Local energies of the spin-1 Ising J₁–J₂ chain with a field along x

Each site n ∈ ℤ has a spin Sₙ of length 1 (ħ = 1), and

H = Σₙ [SᶻₙSᶻₙ₊₁ + SᶻₙSᶻₙ₊₂ − Sˣₙ].

Bound the ground-state energy per site, e, by Barta's inequality with Jastrow functions.

Bounds are rounded outwards (lower ones down, upper ones and ⟨H⟩ up), but a fraction's decimal after ≈ is rounded to the nearest. Gaps come from the printed bounds.

No off-diagonal element in the z basis is positive. The ground state is then nonnegative, so for any ψ > 0, e is an average of the local energy Hψ/ψ per site over configurations, and at least its minimum. For spins of length s and z component m, put ψ = φ Π √binomial(2s, s + m). A step from m to m ± 1 then contributes s ∓ m in place of a square root. In patterns, +, 0 and − are m = 1, 0 and −1.

For φ = 1 the local energy is 1 on the repeated pattern +, −1 on 0, −0.5 on +0, −1/3 on ++0, −5/3 on ++−, −1.5 on ++0− and −2 on ++−−, and a search of all patterns finds nothing lower than −2.

For φ = Πₙ u^((Sᶻₙ)²), lowering Sᶻₙ multiplies φ by u^(−2Sᶻₙ + 1) (with the values before the move).

pattern | local energy | at u = 8/5
+ | 2 − u⁻¹ | 1.3750
0 | −u | −1.6000
+0 | 0.5 − 0.5(u⁻¹ + u) | −0.6125
+− | −u⁻¹ | −0.6250
+0− | −2/3 − (2/3)u⁻¹ − (1/3)u | −1.6167
++−− | −1 − u⁻¹ | −1.6250
+0−0 | −0.5 − 0.5(u⁻¹ + u) | −1.6125

Each piece of the local energy depends on at most three consecutive spins, so a configuration is a path through overlapping words, and the lowest is a cycle. The table shows a few, including the lowest from a search of them all, the pattern ++−−, so e ≥ −1.625.

For φ = Πₙ u^((Sᶻₙ)²) v^(SᶻₙSᶻₙ₊₁) w^(SᶻₙSᶻₙ₊₂), lowering Sᶻₙ multiplies φ by u^(−2Sᶻₙ + 1) v^(−Sᶻₙ₋₁ − Sᶻₙ₊₁) w^(−Sᶻₙ₋₂ − Sᶻₙ₊₂).

pattern | local energy | at u = 5/4, v = 3/4, w = 2/3
+ | 2 − u⁻¹v⁻²w⁻² | −1.2000
0 | −u | −1.2500
+0 | 0.5 − 0.5u⁻¹w⁻² − 0.25(uv⁻² + uv²) | −1.1313
+− | −u⁻¹v²w⁻² | −1.0125
+0− | −2/3 − (2/3)u⁻¹vw − (1/3)u | −1.3500
++−− | −1 − u⁻¹w² | −1.3556
++−0+0− | −5/7 − (2/7)(u⁻¹w + u⁻¹vw²) − (1/7)(u⁻¹w² + uw⁻¹ + uw) | −1.3806

With words of five spins, the search finds no cycle below the pattern ++−0+0−, so e ≥ −497/360 ≈ −1.3806.

For φ = Πₙ u^((Sᶻₙ)²) v^(SᶻₙSᶻₙ₊₁) w^(SᶻₙSᶻₙ₊₂) t^(SᶻₙSᶻₙ₊₃), lowering Sᶻₙ multiplies φ by u^(−2Sᶻₙ + 1) v^(−Sᶻₙ₋₁ − Sᶻₙ₊₁) w^(−Sᶻₙ₋₂ − Sᶻₙ₊₂) t^(−Sᶻₙ₋₃ − Sᶻₙ₊₃).

pattern | local energy | at u = 13/11, v = 8/11, w = 7/11, t = 12/11
+ | 2 − u⁻¹v⁻²w⁻²t⁻² | −1.3195
0 | −u | −1.1818
+0 | 0.5 − 0.5u⁻¹w⁻² − 0.25(uv⁻²t⁻² + uv²t²) | −1.2001
+− | −u⁻¹v²w⁻²t² | −1.3153
++−− | −1 − u⁻¹w² | −1.3427
+0−+0−0+−0 | −0.6 − 0.2(u⁻¹w²t⁻² + uw⁻¹t + uwt⁻¹) − 0.4u⁻¹vwt⁻¹ | −1.34425

With words of seven spins, the search finds no cycle below the pattern +0−+0−0+−0, so e ≥ −1.3443.

A matrix-product state of bond dimension 32 gives e ≤ −1.284. Each row below optimizes one factor for every product of z components of its type and of even degree. The factors printed above were simplified, so a row of the same type can do better. A gap is the distance to −1.284 as a fraction of |e| ≈ 1.284.

products | factors | e ≥ | gap | some lowest patterns | ⟨H⟩ in ψ | time
one site | 1 | −1.619 | 26% | 0, ++−− | −0.894 | 0.01 s
pairs, distance ≤ 1 | 2 | −1.619 | 26% | 0, ++−−, +0−0 | −0.894 | 0.01 s
pairs, distance ≤ 2 | 3 | −1.365 | 6.3% | +, +−, ++−0+0− | −1.230 | 0.01 s
pairs, distance ≤ 3 | 4 | −1.343 | 4.6% | +, +−, ++−− | −1.250 | 0.02 s
pairs, distance ≤ 4 | 5 | −1.328 | 3.4% | ++−+−+−, ++−0+−−, ++−−+0− | not computed | 0.2 s
degree ≤ 4, distance ≤ 2 | 8 | −1.352 | 5.3% | +, +−, ++−− | −1.228 | 0.04 s
degree ≤ 4, distance ≤ 3 | 17 | −1.335 | 4.0% | 0−, ++−−, +00− | −1.253 | 0.2 s

So local energies and that state give −1.328 ≤ e ≤ −1.284. The lower bound comes from the optimized factors of the row “pairs, distance ≤ 4”, by a separate certificate that is not printed. For comparison, locally translation-invariant density matrices on four spins give e ≥ −1.327 (0.2 s). Altogether, with those density matrices, −1.327 ≤ e ≤ −1.284.